Bose–Hubbard model on the rectangular lattice at filling 1/2

Each site of the infinite rectangular lattice holds any number of bosons, n = b†b. A site has 2 horizontal bonds and 2 vertical bonds.
H = −Σ_horizontal K_ij − ¼ Σ_vertical K_ij + Σ u_i, with K_ij = b_i†b_j + h.c. and u = 3n(n − 1).
Bound e, the lowest energy per site at mean density ⟨n⟩ = 1/2.

Bounds and percentage ranges are rounded outwards (lower ends down, upper ends up). Gaps and other percentages come from the printed numbers.

Anderson's bound writes H as a sum of overlapping cluster Hamiltonians h, each at least its lowest level. A chemical potential handles the density: replacing u by v = u + 0.4n shifts e by 0.2. Each h conserves N = Σ n, so small N can be diagonalized (levels at or near the minimum are rounded down, to certified floors). For the tail of large N, h is bounded by a sum of one-site floors, since ±K_ij ≤ n_i + n_j.
A horizontal bond has h = −K₁₂ + 0.4(v₁ + v₂). On |1, 1⟩, |2, 0⟩ (symmetrized) it is [0.32, −2; −2, 2.72]. For N = 0…2 the lowest levels are 0, −0.8401, −0.812. For whole n the floor is 1.2n² − 2.04n ≥ 2n − 3.28 on each end, so h ≥ 2N − 6.56, which is at least −0.56 from N = 3 on.
A vertical bond has 1/4 times the h of a horizontal bond.
So e ≥ −0.2 − 0.8401 − 0.2101 ≥ −1.251.

For the star of bonds around a site, let h be 0.54u + 0.59n at the centre, plus the mean of 0.36u + 0.49n − K over its 2 horizontal neighbours, plus the mean of 0.1u + 0.09n − 0.25K over its 2 vertical neighbours. For N = 0…7 the lowest levels are 0, −0.342, −0.4234, −0.421, −0.343, −0.124, 0.192, 0.61. For whole n the floor is 1.62n² − 2.28n ≥ 0.51n − 1.17 on the centre, 0.54n² − 0.795n ≥ 0.51n − 0.765 on each of 2 tips and 0.15n² − 0.23n ≥ 0.51n − 0.88 on each of 2 tips, so h ≥ 0.51N − 4.46, which is at least −0.38 from N = 8 on. The stars add up to H with u replaced by u + 1.17n, so e ≥ −0.585 − 0.4234 ≥ −1.009.

Trial states bound e from above. The best Gutzwiller product of one-site states that was found has probabilities P(0), P(1), … ≈ 0.530, 0.440, 0.029, 0.001, <0.001, … with |⟨b⟩| = 0.65. From its unrounded amplitudes, on-site energy 0.1844 and hopping −1.0566 give e ≤ −0.872. Products of clusters of 2 sites, holding 1/2 of the horizontal bonds, give −0.892. Those of 4 sites, holding 3/4 of the horizontal bonds, give −0.907.

In the table, a cluster's bonds first have equal weights within a class, each with its share of its ends. Then each u, n and bond gets its own weight. The chemical potential is optimized for every entry. Sectors up to the listed N are certified one by one, on symmetric states, which hold the lowest level by Perron–Frobenius. A double star is a bond and every bond that touches it. 'With all neighbours' adds every adjacent site, and all bonds among them. Gaps from the reweighted bounds to −0.907 are relative to T = 1.06, the size of the hopping energy in the cluster product.
clusters | sites | N ≤ | states in the largest sector | e ≥ (equal) | e ≥ (reweighted) | gap | seconds
bonds | 2, 2 | 24 | 13 | −1.251 | −1.251 | 32% | 0.09
4-rings | 4 | 6 | 24 | −1.097 | −1.097 | 18% | 0.02
stars | 5 | 8 | 175 | −1.011 | −1.008 | 9.5% | 0.1
two 4-rings on one bond | 6, 6 | 9 | 518 | −1.034 | −1.002 | 9.0% | 0.4
double stars | 8, 8 | 14 | 20726 | −0.995 | −0.979 | 6.8% | 8
bonds with all neighbours | 8, 8 | 14 | 30084 | −1.004 | −0.979 | 6.8% | 13

Once averaged over the lattice's symmetries, a state has the same ⟨n⟩, ⟨u⟩ and ⟨K⟩ throughout each class, and reweighting exploits that. The optimum of the equally weighted bonds with all neighbours has these uncertified averages (leaving out a cluster whose bonds' best weights are nearly 0, where any missing share lies):
part | averages | its best share of the class's u or K
α: 2 sites of degree 4 | ⟨n⟩ = 0.48, ⟨u⟩ = 0.109 | 0.70
β: 2 sites of degree 1 | ⟨n⟩ = 0.50, ⟨u⟩ = 0.077 | 0.18
γ: 4 sites of degree 2 | ⟨n⟩ = 0.51, ⟨u⟩ = 0.068 | 0.11
1 horizontal bond α–α | ⟨K⟩ = 0.82 | 0.46
2 horizontal bonds α–β | ⟨K⟩ = 0.92 | 0.50
4 vertical bonds α–γ | ⟨K⟩ = 0.63 | 0.98
2 horizontal bonds γ–γ | ⟨K⟩ = 1.00 | 0.03
After reweighting, ⟨u⟩ = 0.128 on sites, ⟨K⟩ = 0.90 on horizontal bonds and ⟨K⟩ = 0.80 on vertical bonds. Leaving the weights of n, of u or of the bonds unoptimized gives −0.989, −0.994 or −1.000. With all weights free, also making equivalent sites agree on every P(n) up to n = 4 gives −0.978. Thus −0.978 ≤ e ≤ −0.907, and the Gutzwiller bound is too high by 3.3% to 10% of T.

With the hopping scaled by s, using reweighted two 4-rings on one bond:
s | e ≥ | Gutzwiller e ≤ | its largest |⟨b⟩|
1/4 | −0.218 | −0.173 | 0.55
1/2 | −0.463 | −0.380 | 0.60
3/4 | −0.726 | −0.615 | 0.63
5/4 | −1.287 | −1.142 | 0.66
3/2 | −1.577 | −1.421 | 0.67
2 | −2.169 | −1.998 | 0.68
As e is concave in s, the true hopping energy at s = 1 is at least (−2.169 + 0.907)/1 = −1.262 and at most (−0.907 + 0.218)/0.75 < −0.918.